A Schur complement for hard-core bosons on a graph of five sites and seven bonds

The bonds ⟨ij⟩ are 1–2, 1–3, 1–4, 2–3, 2–4, 3–4, 4–5. N bosons, at most one to a site, have H = Σ [V nᵢnⱼ − t(bᵢ†bⱼ + bⱼ†bᵢ)]. Enclose the lowest eigenvalue E₀ for
  (a) N = 2; t = 1; V = 8
  (b) N = 2; t = 2; V = −2 on 1–4, 2–4, 3–4 and 1 elsewhere
  (c) N = 2; t = 1; V = 3
  (d) N = 2; t = 1; V = 2 on 4–5, −2 on 1–2, 1–3, 2–3 and 4 elsewhere

Bounds, including intermediate ones, are rounded outwards (lower ones down, upper ones up). Percentages come from the rounded numbers as printed.

(a) No off-diagonal element is positive, so by Perron–Frobenius some ground state is nonnegative and has every symmetry. Up to the site permutations (1 2 3) and (1 2), the amplitudes (with their weights) are ψ₁ on 11000 (3), ψ₂ on 10010 (3), ψ₃ on 10001 (3), ψ₄ on 00011 (1). The weight w counts the configurations that share an amplitude. H is symmetric for the squared norm Σ wψ², and ⟨H⟩ = Σ wψ(Hψ)/Σ wψ². On the amplitudes, H acts as
  (Hψ)₁ = 6ψ₁ − 2ψ₂
  (Hψ)₂ = −2ψ₁ + 6ψ₂ − ψ₃
  (Hψ)₃ = −ψ₂ − 2ψ₃ − ψ₄
  (Hψ)₄ = −3ψ₃ + 8ψ₄

Single out ψ₃, which has the lowest diagonal entry. Call its index a, and write Hₐₖ for the coefficient of ψₖ in (Hψ)ₐ. The block Q of the other amplitudes has no positive off-diagonal element. So for any positive vector u, it exceeds the diagonal matrix of the ratios dₖ = (Qu)ₖ/uₖ by a sum of squares. Eliminating those amplitudes then proves H ≥ E, if E is below every dₖ and Σₖ HₐₖHₖₐ/(dₖ − E) ≤ Hₐₐ − E. With u = (1, …, 1) the ratios are 4, 4, 8, and E = −2.45 passes:
  1/(4 + 2.45) + 3/(8 + 2.45) ≤ 0.4422 ≤ −2 + 2.45 = 0.45.

With u = (1, 4, 9) the ratios are −2, 11/2, 8, and E = −2.42 passes:
  1/(11/2 + 2.42) + 3/(8 + 2.42) ≤ 0.4142 ≤ −2 + 2.42 = 0.42.

For an upper bound, ψ = (1, 3, 22, 6) has Hψ = (0, −6, −53, −18) and ⟨H⟩ = (−54 − 3498 − 108)/(3 + 27 + 1452 + 36) = −610/253 ≤ −2.4110. Second-order perturbation theory, Hₐₐ − Σₖ HₐₖHₖₐ/(Hₖₖ − Hₐₐ), gives −2 − 1/8 − 3/10 = −2.425, provably too low.

Hence −2.42 ≤ E₀ ≤ −2.4110, a gap of 0.37% of the trial energy's depth below the best unsymmetrized configuration (at 0). Numerically (uncertified) E₀ ≈ −2.41404, so the lower bound has 66% of the slack.

(b) Now
  (Hψ)₁ = −3ψ₁ − 4ψ₂
  (Hψ)₂ = −4ψ₁ − 6ψ₂ − 2ψ₃
  (Hψ)₃ = −2ψ₂ − 4ψ₃ − 2ψ₄
  (Hψ)₄ = −6ψ₃ + ψ₄

Single out ψ₂. With u = (1, …, 1) the ratios are −3, −6, −5, and E = −9.57 passes:
  16/(−3 + 9.57) + 4/(−6 + 9.57) ≤ 3.5558 ≤ −6 + 9.57 = 3.57.

With u = (5, 4, 3) the ratios are −3, −11/2, −7, and E = −9.48 passes:
  16/(−3 + 9.48) + 4/(−11/2 + 9.48) ≤ 3.4742 ≤ −6 + 9.48 = 3.48.

For an upper bound, ψ = (5, 8, 4, 2) has Hψ = (−47, −76, −36, −22) and ⟨H⟩ = (−705 − 1824 − 432 − 44)/(75 + 192 + 48 + 4) = −3005/319 ≤ −9.4200. Second-order perturbation theory gives −6 − 16/3 − 2 ≈ −13.333, provably too low.

Hence −9.48 ≤ E₀ ≤ −9.4200, a gap of 0.81% of the trial energy's depth below the best unsymmetrized configuration (at −2). Numerically E₀ ≈ −9.4257, so the lower bound has 91% of the slack.

(c) Now
  (Hψ)₁ = ψ₁ − 2ψ₂
  (Hψ)₂ = −2ψ₁ + ψ₂ − ψ₃
  (Hψ)₃ = −ψ₂ − 2ψ₃ − ψ₄
  (Hψ)₄ = −3ψ₃ + 3ψ₄

Single out ψ₃. With u = (1, …, 1) the ratios are −1, −1, 3, and E = −3 passes:
  1/(−1 + 3) + 3/(3 + 3) ≤ 1.0000 ≤ −2 + 3 = 1.

With u = (7, 13, 18) the ratios are −19/7, −1/13, 3, and E = −2.87 passes:
  1/(−1/13 + 2.87) + 3/(3 + 2.87) ≤ 0.8692 ≤ −2 + 2.87 = 0.87.

For an upper bound, ψ = (1, 2, 6, 3) has Hψ = (−3, −6, −17, −9) and ⟨H⟩ = (−9 − 36 − 306 − 27)/(3 + 12 + 108 + 9) = −63/22 ≤ −2.8636. Second-order perturbation theory gives −2 − 1/3 − 3/5 ≈ −2.933, provably too low.

Hence −2.87 ≤ E₀ ≤ −2.8636, a gap of 0.22% of the trial energy's depth below the best unsymmetrized configuration (at 0). Numerically E₀ ≈ −2.86489, so the lower bound has 80% of the slack.

(d) Now
  (Hψ)₁ = −4ψ₁ − 2ψ₂
  (Hψ)₂ = −2ψ₁ + 2ψ₂ − ψ₃
  (Hψ)₃ = −ψ₂ − 2ψ₃ − ψ₄
  (Hψ)₄ = −3ψ₃ + 2ψ₄

Single out ψ₁. With u = (1, …, 1) the ratios are 1, −4, −1, and E = −4.71 passes:
  4/(1 + 4.71) ≤ 0.7006 ≤ −4 + 4.71 = 0.71.

With u = (3, 2, 1) the ratios are 4/3, −4, −4, and E = −4.67 passes:
  4/(4/3 + 4.67) ≤ 0.6663 ≤ −4 + 4.67 = 0.67.

For an upper bound, ψ = (12, 4, 2, 1) has Hψ = (−56, −18, −9, −4) and ⟨H⟩ = (−2016 − 216 − 54 − 4)/(432 + 48 + 12 + 1) = −2290/493 ≤ −4.6450. Second-order perturbation theory gives −4 − 2/3 ≈ −4.667, within the bounds.

Hence −4.67 ≤ E₀ ≤ −4.6450, a gap of 0.95% of the trial energy's depth below the best unsymmetrized configuration (at −2). Numerically E₀ ≈ −4.6461, so the lower bound has 96% of the slack.